⁶⁶Ge in the p3/2–f5/2–p1/2 shell model with a Gaussian force, spin 5

⁶⁶Ge is modelled as four protons and six neutrons outside an inert ⁵⁶Ni core, in the finite basis of the orbits 1p3/2, 0f5/2 and 1p1/2 at ε = 0, 0.8 and 1.1 MeV. They interact only through the force v exp(−r₁₂²/(0.8 b)²), for oscillator orbitals of length b, with v = −48, −32, −8 and 20 MeV in triplet-even, singlet-even, triplet-odd and singlet-odd states. Bound E, the lowest of the 7,047 levels with spin I = 5.

Bounds are rounded outwards (lower ones down, upper ones up). Gaps come from the printed numbers.

Diagonal elements of the interaction V, in MeV:
p3/2–p3/2, J = 0…3: −1.30, −0.96, −0.47, −1.66
p3/2–f5/2, J = 1…4: −2.04, −0.92, −0.59, −0.82 (T = 0) and −0.20, −0.24, −0.12, −0.58 (T = 1)
p3/2–p1/2, J = 1, 2: −1.90, −1.66 (T = 0) and −0.15, −0.79 (T = 1)
f5/2–f5/2, J = 0…5: −1.33, −0.84, −0.48, −0.67, −0.23, −1.60
f5/2–p1/2, J = 2, 3: −0.42, −1.31 (T = 0) and −0.53, −0.14 (T = 1)
p1/2–p1/2, J = 0, 1: −0.73, −1.25
Between J = 0 pairs in p3/2, f5/2, p1/2, V ≈ [−1.30, −0.46, −0.82; −0.46, −1.33, −0.36; −0.82, −0.36, −0.73].

Average over all determinants of protons (p3/2)⁴, neutrons (p3/2)⁴ (f5/2)². Pair counts times means of the unrounded V, isospin 0 then 1, are 10·(−1.4502) + 18·(−0.6062) for p3/2–p3/2, 4·(−0.9236) + 12·(−0.3283) for p3/2–f5/2 and 1·(−0.3892) for f5/2–f5/2. With Σε = 1.6, this centroid, taken without regard to spin, is −31.84.

H is the sum over 45 pairs of V + (ε₁ + ε₂)/9, whose lowest eigenvalues, with their (J, T), are at least −2.883 (1, 0), −2.539 (1, 0), −2.142 (0, 1) and −1.815 (2, 0). So E ≥ 45·(−2.883) ≥ −129.74. By Yang's bound one pair state holds at most 10·16/(2·24) = 10/3 pairs, so filling the multiplets gives E ≥ 10·(−2.883) + 10·(−2.539) + 10·(−2.142) + 15·(−1.815) ≥ −102.87.

Minimizing ⟨H⟩ over two-body density matrices that obey necessary conditions gives a lower bound. Coupled to good angular momentum, the matrix has 63 entries, with ⟨I²⟩ = 30 (which fixes the spin only on average) and ⟨T²⟩ ≥ 2. D, Q and G require ⟨O†O⟩ ≥ 0 for O = aa, a†a† and a†a, and T1 and T2 require ⟨O†O + OO†⟩ ≥ 0 for a†a†a† and a†a†a, in blocks labelled by the rank and isospin of O. Where a row's optimum clearly violates a block not yet imposed, one is named. The last row gives up isospin averaging, to fix exactly Z = 4 valence protons.
conditions | blocks, largest size | E ≥ | gap | violated eigenvalue | time
D | 10, 5 | −83.48 | 1604% | G(1, 0): −5.0 | 30 ms
DQ | 20, 5 | −82.99 | 1588% | G(1, 0): −4.0 | 30 ms
DG | 22, 8 | −40.47 | 185% | T2(3/2, 1/2): −0.22 | 40 ms
DQG | 32, 8 | −40.47 | 185% | T2(3/2, 1/2): −0.22 | 50 ms
+T1 | 45, 22 | −39.63 | 157% | T2(1/2, 1/2): −0.13 | 0.1 s
+T2 | 60, 66 | −37.85 | 98% | – | 0.7 s
+sharp Z | 64, 130 | −36.93 | 68% | – | 10 s
From above, diagonalization (19,338 states, 2 s) gives −34.87. So −36.93 ≤ E ≤ −34.87 MeV, with the lower bound from the +sharp Z row, whose own certificate isn't printed. Gaps to that upper bound are shares of 3.03 MeV, the trial state's gain below the centroid.

In the trial state, the DQG certificate's squares make up its gap of 5.60 MeV (G 79%, D 21%). Of its 12 G blocks, these matter most. Listed, from unrounded values, are the lowest eigenvalue at the DQ optimum, the MeV lost if the block is dropped, its squares' value in the trial state, and the main transitions in its leading square.
block | eigenvalue | loss | value | transitions
(1, 1) | −1.52 | 4.2 | 1.69 | 28% p3/2→p3/2, 25% f5/2→f5/2, 21% p1/2→p3/2
(1, 0) | −4.00 | 2.1 | 0.81 | 46% p3/2→p3/2, 46% f5/2→p3/2
(2, 1) | −0.98 | 0.99 | 0.59 | 31% f5/2→p1/2, 29% p1/2→p3/2, 17% f5/2→p3/2
(2, 0) | −3.93 | 0.89 | 0.48 | 35% f5/2→p3/2, 35% f5/2→p1/2, 11% f5/2→f5/2
(3, 0) | −3.87 | 0.60 | 0.55 | 69% f5/2→f5/2, 27% f5/2→p1/2
(0, 1) | −1.81 | 0.096 | 0.21 | 86% f5/2→f5/2, 14% p3/2→p3/2

The orbits' occupations (uncertified), and the number of pairs in the fullest J = 0 isotriplet:
optimum | p3/2 | f5/2 | p1/2 | pairs
DQ | 4.00 | 4.00 | 2.00 | 29.90
DQG | 5.10 | 2.78 | 2.12 | 2.64
+T1 | 5.40 | 2.50 | 2.10 | 2.62
+T2 | 6.09 | 1.83 | 2.08 | 2.50
diagonalization | 5.94 | 1.77 | 2.29 | 1.87

The lowest level of each of these spins, with the same H, has these two lower bounds and upper bound:
I | DQG | +T2, proton number fixed exactly | E ≤
0 | −41.37 | −38.68 | −38.39
1 | −41.33 | −38.58 | −36.31
2 | −41.22 | −38.38 | −37.28
3 | −41.05 | −38.04 | −36.70
4 | −40.80 | −37.56 | −36.00
5 | −40.47 | −36.93 | −34.87
6 | −40.02 | −36.13 | −34.24
These figures can't order I = 1 against I = 0. Above the I = 0 level, I = 2 lies at 0.01 to 1.40, I = 3 lies at 0.35 to 1.98 and I = 4 lies at 0.83 to 2.68 MeV, and I = 5 and 6 lie above it too. A mixture of the I = 0 and 6 trial states has the same ⟨I²⟩ as I = 5 and an energy of at most −35.42, so no further positivity condition could lift that spin's bound above that energy.